Bounding an observable with 2-RDM conditions: one C–C π bond and two C–H σ bonds of vinylcyclopropane with its C1–H6 and C1–H7 bonds stretched to 1.40 Å

Vinylcyclopropane (C₅H₈, SMILES C=CC1CC1, with its heavy atoms numbered from the left), with its C1–H6 and C1–H7 bonds stretched from 1.08 to 1.40 Å. Bond lengths in Å: C1–C2 1.32. We keep 6 electrons in 6 atom-centred combinations of RHF/6-31G orbitals, and freeze the other 32. They are 1 = sp(C1→H6), 2 = s(H6), 3 = p(C1), 4 = p(C2), 5 = sp(C1→H7), 6 = s(H7).

H = Σ h_pq E_pq + ½ Σ (pq|rs)(E_pq E_rs − δ_qr E_ps), where E_pq = a_p†a_q + b_p†b_q, and a and b annihilate up and down electrons. Our bounds are for this finite model, defined by these rounded integrals, with h_pq = h_qp, (pq|rs) = (qp|rs) = (rs|pq) and all others zero. Repulsion integrals under 2 were replaced by their mean field. All energies are in millihartree.
h11 = −2606, h22 = −1887, h33 = −2397, h44 = −1687, h55 = −2601, h66 = −1890, h12 = −227, h15 = −118, h16 = −30, h25 = −29, h26 = −24, h34 = −121, h56 = −229
(11|11) = 756, (11|22) = 422, (11|33) = 583, (11|44) = 310, (11|55) = 596, (11|66) = 311, (22|22) = 744, (22|33) = 321, (22|44) = 209, (22|55) = 311, (22|66) = 208, (33|33) = 599, (33|44) = 330, (33|55) = 583, (33|66) = 322, (44|44) = 619, (44|55) = 310, (44|66) = 209, (55|55) = 754, (55|66) = 422, (66|66) = 743
(12|12) = 10, (13|13) = 62, (14|14) = 2, (15|15) = 55, (16|16) = 4, (23|23) = 3, (25|25) = 4, (34|34) = 6, (35|35) = 62, (36|36) = 3, (45|45) = 2, (56|56) = 10
(11|12) = −9, (11|15) = 20, (11|16) = 17, (11|25) = 3, (11|34) = −16, (11|56) = −22, (22|12) = 2, (22|15) = 12, (22|16) = 11, (22|25) = −18, (22|26) = −2, (22|34) = −4, (22|56) = −6, (33|12) = −15, (33|15) = 7, (33|16) = 10, (33|25) = 10, (33|34) = −11, (33|56) = −14, (44|12) = −5, (44|15) = −26, (44|16) = 6, (44|25) = 6, (44|26) = −2, (44|34) = −13, (44|56) = −6, (55|12) = −23, (55|15) = 21, (55|16) = 3, (55|25) = 17, (55|34) = −16, (55|56) = −9, (66|12) = −6, (66|15) = 13, (66|16) = −18, (66|25) = 11, (66|34) = −4, (66|56) = 2
(12|15) = 2, (12|25) = −2, (12|56) = 2, (13|14) = −5, (13|23) = 2, (13|35) = 28, (13|36) = 3, (13|45) = −5, (14|35) = −5, (15|16) = −5, (15|25) = −4, (15|34) = −4, (15|56) = 2, (16|56) = −2, (23|35) = 2, (35|36) = 2, (35|45) = −5

We want two-sided bounds on A = E65², twice the amplitude for moving a pair from sp(C1→H7) to s(H7), in the lowest singlet. Which conditions matter for it? The variational 2-RDM (two-electron reduced density matrix) lower bound, or bootstrap, is a semidefinite program. Its unknowns are the one- and two-body moments (expectation values), and it minimizes ⟨H⟩ under conditions that the true state meets. The moments that it finds, the minimizer, need not be those of any state. They can be taken real, and averaged over spin rotations and the changes of orbitals' signs that leave H unchanged. We start with the sum rules ⟨N⟩ = 6, ⟨E_pq N⟩ = 6⟨E_pq⟩ and ⟨S²⟩ = 0, and with ⟨O†O⟩ ≥ 0 for every O that removes two electrons (the P condition), adds two (Q) or moves one (G). To bound A, we minimize ⟨A⟩ or ⟨−A⟩ instead, with the ceiling ⟨H⟩ ≤ −8767.56, which is just above the energy of the trial state. At each step we try further conditions, going on to larger ones, up to a limit, if none gains much. We shortlist them by their results, and from that list keep the cheapest that narrows the range at least two thirds as much as the best. Tables also give the gain in the energy bound.

For orbital 1, say, α1 = a1†a1, β1 = b1†b1, α1′ = 1 − α1, n1 = E11, m1 = 2 − n1, q1 = n1 − 1, S1 is its spin, and s1 projects on single occupation. A configuration lists the number of electrons in each orbital. We compare with a trial state, here the lowest singlet eigenvector, at −8767.567. Its main configurations, with their weights rounded down, are 111111 27.7%, 201111 9.1%, 111120 9.0%, 112011 7.0%, 111102 6.4%, 021111 6.3%. Numbers are computed in floating point unless they are called proved. Proved bounds are rounded outwards. Unproved energies and gains can be off by 1 in their last digit, as we round them so that they add up. Working uses the printed numbers, an expectation value given without working uses the unrounded moments, and a 0 may be a small number rounded.

The trial state has ⟨A⟩ = 0.3503. Adding λA to H, made Hermitian, would change its energy by λ⟨A⟩ − ½χλ² to second order, with χ = 0.409 per hartree. So actual states with a small extra energy g can shift ⟨A⟩ by about √(2χg). P, Q and G bound the energy by −8774.779, which is g = 7.219 below the ceiling, and that suggests a range of ±0.0768. Diagonalizing H + λA for all λ shows that actual singlet states within that g shift it by −0.0753 and +0.0782 at most.

Step 1. The range is 0.2707 to 0.4182, a width of 0.1475. We always look at the end that is further from the trial state's value. Here that is the lower end, the minimizer of ⟨A⟩. We show a few of the moments, rounded, in units of 10⁻⁴. We mostly pick ones that differ a lot from the trial state's, or that A or a test below depends on.
moment | meaning | trial state | minimizer
s6 | s(H7) singly occupied | 6371 | 7109
S3·S5 | spin correlation of p(C1) and sp(C1→H7) | 259 | 386
S5·S6 | spin correlation of sp(C1→H7) and s(H7) | −4697 | −5250
E51 | an electron from sp(C1→H6) to sp(C1→H7) | 923 | 1026
E65² | a pair from sp(C1→H7) to s(H7) | 3503 | 2707
E65m5 | an electron from sp(C1→H7) to s(H7), times holes in sp(C1→H7) | 4361 | 3833
E65n6 | an electron from sp(C1→H7) to s(H7), times electrons in s(H7) | 4357 | 3821
Against the trial state, the minimizer changes the terms of H that move no electrons by −32.67. Among the others, it saves most on moving an electron from sp(C1→H6) to sp(C1→H7) (−3.78).

In the first two steps we search separately for broken equations ⟨[H, E_pq]⟩ = 0, and may reserve a numbered test for one of them, even if other kinds of test promise more. To find the other numbered tests, we scan thousands of simple inequalities at the minimizer, and pick a few that it breaks, favouring short ones with a large estimated gain.

(1) An eigenstate's energy doesn't change to first order when sp(C1→H7) is rotated into s(H7), so ⟨[H, E65]⟩ = 0. We write out the commutator's largest terms, with the moments as plain numbers, and add the others last.
⟨[H, E65]⟩ = ⟨−351 E65 + 312 E65m5 + 301 E65n6 − 59 E35E63 − 51 E15E61 + 279 q6 − 279 q5 + …⟩ = −351(0.8866) + 312(0.3833) + 301(0.3821) − 59(−0.4448) − 51(−0.4719) + 279(−0.0778) − 279(0.0766) + 45.27 ≈ −24.09, which is impossible.

Erdahl's T2 condition is ⟨O†O + OO†⟩ ≥ 0 for any sum O of products of a creator followed by two annihilators. The three-body terms cancel.
(2) This tests the amplitude for moving two electrons from p(C2) and sp(C1→H7) to p(C1) and s(H7) with the T2 operators u = E53a4, v = E54a3 and w = E64a4, writing (u,v) for ⟨u†v + vu†⟩.
(u,u) = ⟨½ + ½ q3q4 − ½ q3q5 − ½ q4q5 − 2 S3·S5⟩ = 5000 + ½(−3043) − ½(−233) − ½(218) − 2(386) = 2714
(v,v) = ⟨½ + ½ q3q4 − ½ q3q5 − ½ q4q5 − 2 S4·S5⟩ = 5000 + ½(−3043) − ½(−233) − ½(218) − 2(−398) = 4282
(w,w) = ⟨½ − ½ s4 − ½ q4q6⟩ = 5000 − ½(6958) − ½(−220) = 1631
(u,v) = ⟨−¼ − ¼ q3q4 + ¼ q3q5 + ¼ q4q5 − S3·S4 + S3·S5 + S4·S5⟩ = −2500 − ¼(−3043) + ¼(−233) + ¼(218) − (−5183) + 386 + (−398) = 3428
(u,w) = ⟨½ E64E35⟩ = ½(−4139) = −2069.5
(v,w) = ⟨−½ E34E65 − ½ E64E35⟩ = −½(8930) − ½(−4139) = −2395.5
For O = 2u − v + w, (O,O) = 4(2714) + 4282 + 1631 − 4(3428) + 4(−2069.5) − 2(−2395.5) = −430, which is impossible. The trial state gives 221.

(3) This tests the amplitude for moving an electron from sp(C1→H6) to s(H7) with the T2 operators u = b5†a5a6, v = b4†a4a6 and w = b5†a1a5.
(u,u) = ⟨α5β5′α6 + α5′β5α6′⟩ = ⟨½ s5 + ⅔ S5·S6⟩ = ½(7026) + ⅔(−5250) = 13
(v,v) = ⟨α4β4′α6 + α4′β4α6′⟩ = ⟨½ s4 + ⅔ S4·S6⟩ = ½(6958) + ⅔(388) ≈ 3738
(w,w) = ⟨α1α5β5′ + α1′α5′β5⟩ = ⟨½ s5 + ⅔ S1·S5⟩ = ½(7026) + ⅔(125) ≈ 3596
(u,v) = ⟨−a4†b5†b4a5⟩ = ⟨⅔ S4·S5⟩ = ⅔(−398) ≈ −265
(u,w) = ⟨−a6†a1α5 + a6†a1β5⟩ = ⟨⅙ E61 + ⅙ E61q5 + ⅓ E51E65⟩ = ⅙(−43) + ⅙(−437) + ⅓(854) ≈ 205
(v,w) = 0
For O = 15u + v − w, (O,O) = 225(13) + 3738 + 3596 + 30(−265) − 30(205) − 2(0) = −3841, which is impossible. The trial state gives 2208.

T1 is like T2, but for products of three annihilators. Three sets in braces give the orbitals for each of O's three factors. Doublet or quartet limits O to that spin. The Brillouin conditions are ⟨[H, E_pq]⟩ = 0, which holds in any eigenstate.
A condition's cost is its number of Lagrange multipliers: one for an equation or inequality, and r(r + 1)/2 for each spin block with r rows, which makes 2034 for P, Q and G.
To search for good orbitals for a type of condition, we estimate the gains of many choices for the end that we look at, solve with up to three of the most promising, and list the best for that end. Other candidates may just take the orbitals of a numbered test. In all we solve with 12 conditions, and list 8.
condition | cost | energy gain | least ⟨A⟩ | greatest ⟨A⟩ | width
(1) alone | 1 | 0.000 | 0.2718 | 0.4179 | 0.1461
(3) with any coefficients | 6 | 0.260 | 0.2722 | 0.4177 | 0.1455
Brillouin conditions | 15 | 0.000 | 0.2727 | 0.4167 | 0.1440
T2 on {5,6}†{4}{3,4} | 24 | 0.283 | 0.2726 | 0.4180 | 0.1454
quartet T1 | 210 | 1.209 | 0.2758 | 0.4138 | 0.1380
T2 on {3,4}†{2,6}{1,2,5,6} | 355 | 2.781 | 0.2882 | 0.4073 | 0.1191
quartet T2 on {1,2,3,4,6}†{3,5,6}{4,5,6} | 465 | 1.614 | 0.2805 | 0.4143 | 0.1338
T1 on {3,5}{1,3,5}{2,4,5,6} | 490 | 3.577 | 0.2927 | 0.4021 | 0.1094
The Brillouin conditions close 0% of the energy gap, and 2% of the range. We keep T2 on {3,4}†{2,6}{1,2,5,6}.

Step 2. We look at the lower end, the minimizer of ⟨A⟩.
moment | meaning | trial state | minimizer
s6 | s(H7) singly occupied | 6371 | 6939
S5·S6 | spin correlation of sp(C1→H7) and s(H7) | −4697 | −5105
E51 | an electron from sp(C1→H6) to sp(C1→H7) | 923 | 1044
E65² | a pair from sp(C1→H7) to s(H7) | 3503 | 2882
E53E64 | electrons from p(C1) to sp(C1→H7) and from p(C2) to s(H7) | 97 | 341

(4) This tests the amplitude for moving two electrons from p(C2) and sp(C1→H7) to p(C1) and s(H7) with the T2 operators u = b6†a3a4, v = b4†a3a6 and w = b4†a4a5.
(u,u) = ⟨α3α4β6′ + α3′α4′β6⟩ = ⟨¼ + ¼ q3q4 − ¼ q3q6 − ¼ q4q6 + ⅓ S3·S4 + ⅓ S3·S6 + ⅓ S4·S6⟩ = 6
(v,v) = ⟨α3β4′α6 + α3′β4α6′⟩ = ⟨¼ − ¼ q3q4 + ¼ q3q6 − ¼ q4q6 + ⅓ S3·S4 + ⅓ S3·S6 + ⅓ S4·S6⟩ = 1688
(w,w) = ⟨α4β4′α5 + α4′β4α5′⟩ = ⟨½ s4 + ⅔ S4·S5⟩ = 3236
(u,v) = ⟨−a6†b6†b4a4⟩ = ⟨−½ E64²⟩ = 64
(u,w) = ⟨a5†b6†b4a3⟩ = ⟨⅓ E53E64 + ⅙ E63E54⟩ = 171
(v,w) = ⟨a3†a6†a5a4⟩ = ⟨⅙ E34E65 − ⅙ E64E35⟩ = 2229
For O = 5u + v − w, (O,O) = 25(6) + 1688 + 3236 + 10(64) − 10(171) − 2(2229) = −454, which is impossible. The trial state gives 446.

T2′ extends T2 by letting each of its two squares add its own single annihilators, on any of the same orbitals, to O. We can ask that a few orbitals have a positive reduced density matrix, with only the electron numbers and spins that the other orbitals can complete. Its higher moments are new unknowns, shared with any other condition on those orbitals.
We solve with 11 conditions, and list 6.
condition | cost | energy gain | least ⟨A⟩ | greatest ⟨A⟩ | width
(4) with any coefficients | 6 | 0.123 | 0.2887 | 0.4072 | 0.1185
Brillouin conditions | 15 | 0.001 | 0.2896 | 0.4063 | 0.1167
density matrix of {1,2,5} | 105 | 0.298 | 0.2907 | 0.4055 | 0.1148
density matrices of {1,2,5} and {1,5,6} | 210 | 0.513 | 0.2923 | 0.4039 | 0.1116
T2′ on {1,2,5,6}†{3,4}{3,4} | 416 | 0.548 | 0.2916 | 0.4043 | 0.1127
doublet T1 on {2,4}{1,3,5}{1,2,4,6} | 595 | 1.373 | 0.2984 | 0.3982 | 0.0998
We keep doublet T1 on {2,4}{1,3,5}{1,2,4,6}.

Step 3. We look at the lower end, the minimizer of ⟨A⟩.
moment | meaning | trial state | minimizer
s5 | sp(C1→H7) singly occupied | 6321 | 6762
s6 | s(H7) singly occupied | 6371 | 6849
S5·S6 | spin correlation of sp(C1→H7) and s(H7) | −4697 | −5043
E51 | an electron from sp(C1→H6) to sp(C1→H7) | 923 | 1029
E65² | a pair from sp(C1→H7) to s(H7) | 3503 | 2984

Braces limit O to some orbitals. Three-positivity is ⟨O†O⟩ ≥ 0 for every O with terms of degree one and three, with the three-body moments as new unknowns. The stability condition is ⟨[O†, [H, O]]⟩ ≥ 0 for every combination O of the E_pq, which keeps N and S and so can't lower the energy.
We solve with 15 conditions, and list 9.
condition | cost | energy gain | least ⟨A⟩ | greatest ⟨A⟩ | width
Brillouin conditions | 15 | 0.006 | 0.2997 | 0.3972 | 0.0975
quartet T1 | 210 | 0.108 | 0.2992 | 0.3971 | 0.0979
quartet T2 on {1,2,5,6} | 300 | 0.183 | 0.3003 | 0.3966 | 0.0963
density matrices of {1,2,5}, {1,2,6} and {1,5,6} | 315 | 0.326 | 0.3012 | 0.3957 | 0.0945
stability condition | 666 | 0.000 | 0.2984 | 0.3982 | 0.0998
density matrix of {1,2,5,6} | 860 | 1.184 | 0.3091 | 0.3874 | 0.0783
three-positivity on {1,5,6} | 1094 | 0.161 | 0.2999 | 0.3970 | 0.0971
quartet T2 on {1,2,3,4,5,6}†{1,4,5,6}{3,4,5,6} | 1830 | 0.942 | 0.3068 | 0.3901 | 0.0833
all of T1 | 2695 | 1.936 | 0.3186 | 0.3795 | 0.0609
We keep all of T1.

Step 4. We look at the lower end, the minimizer of ⟨A⟩.
moment | meaning | trial state | minimizer
s5 | sp(C1→H7) singly occupied | 6321 | 6598
s6 | s(H7) singly occupied | 6371 | 6661
S5·S6 | spin correlation of sp(C1→H7) and s(H7) | −4697 | −4906
E51 | an electron from sp(C1→H6) to sp(C1→H7) | 923 | 963
E65² | a pair from sp(C1→H7) to s(H7) | 3503 | 3186

We solve with 15 conditions, and list 9.
condition | cost | energy gain | least ⟨A⟩ | greatest ⟨A⟩ | width
Brillouin conditions | 15 | 0.000 | 0.3192 | 0.3790 | 0.0598
quartet T1 | 210 | 0.000 | 0.3186 | 0.3795 | 0.0609
stability condition | 666 | 0.000 | 0.3186 | 0.3795 | 0.0609
T1 on {1,2,3,4,5} | 875 | 0.000 | 0.3186 | 0.3795 | 0.0609
quartet T2 on {1,3,4,5,6} | 1275 | 0.002 | 0.3186 | 0.3795 | 0.0609
T2′ on {1,3,5,6} | 2928 | 0.054 | 0.3195 | 0.3789 | 0.0594
T2′ on {1,2,3,4}†{1,2,5}{1,3,4} | 3609 | 0.000 | 0.3186 | 0.3795 | 0.0609
quartet T2 | 4095 | 0.350 | 0.3239 | 0.3745 | 0.0506
T2′ on {1,3,4,5,6} | 10455 | 0.334 | 0.3240 | 0.3750 | 0.0510
We keep quartet T2.

For comparison, we add whole conditions to P, Q and G in place of ours.
condition | cost | energy gap | width | width with the Brillouin conditions too
all of T1 | 2695 | 1.122 | 0.0610 | 0.0598
all of T2′ | 30201 | 0.160 | 0.0234 | 0.0229

For the conditions that we kept, the Lagrange multipliers write A and −A as constants plus terms with nonnegative expectation values (sum-of-squares certificates, too long to print). Rounding them and the trial state, checking in exact arithmetic and rounding the result outwards proves 0.3239 ≤ ⟨A⟩ ≤ 0.3745.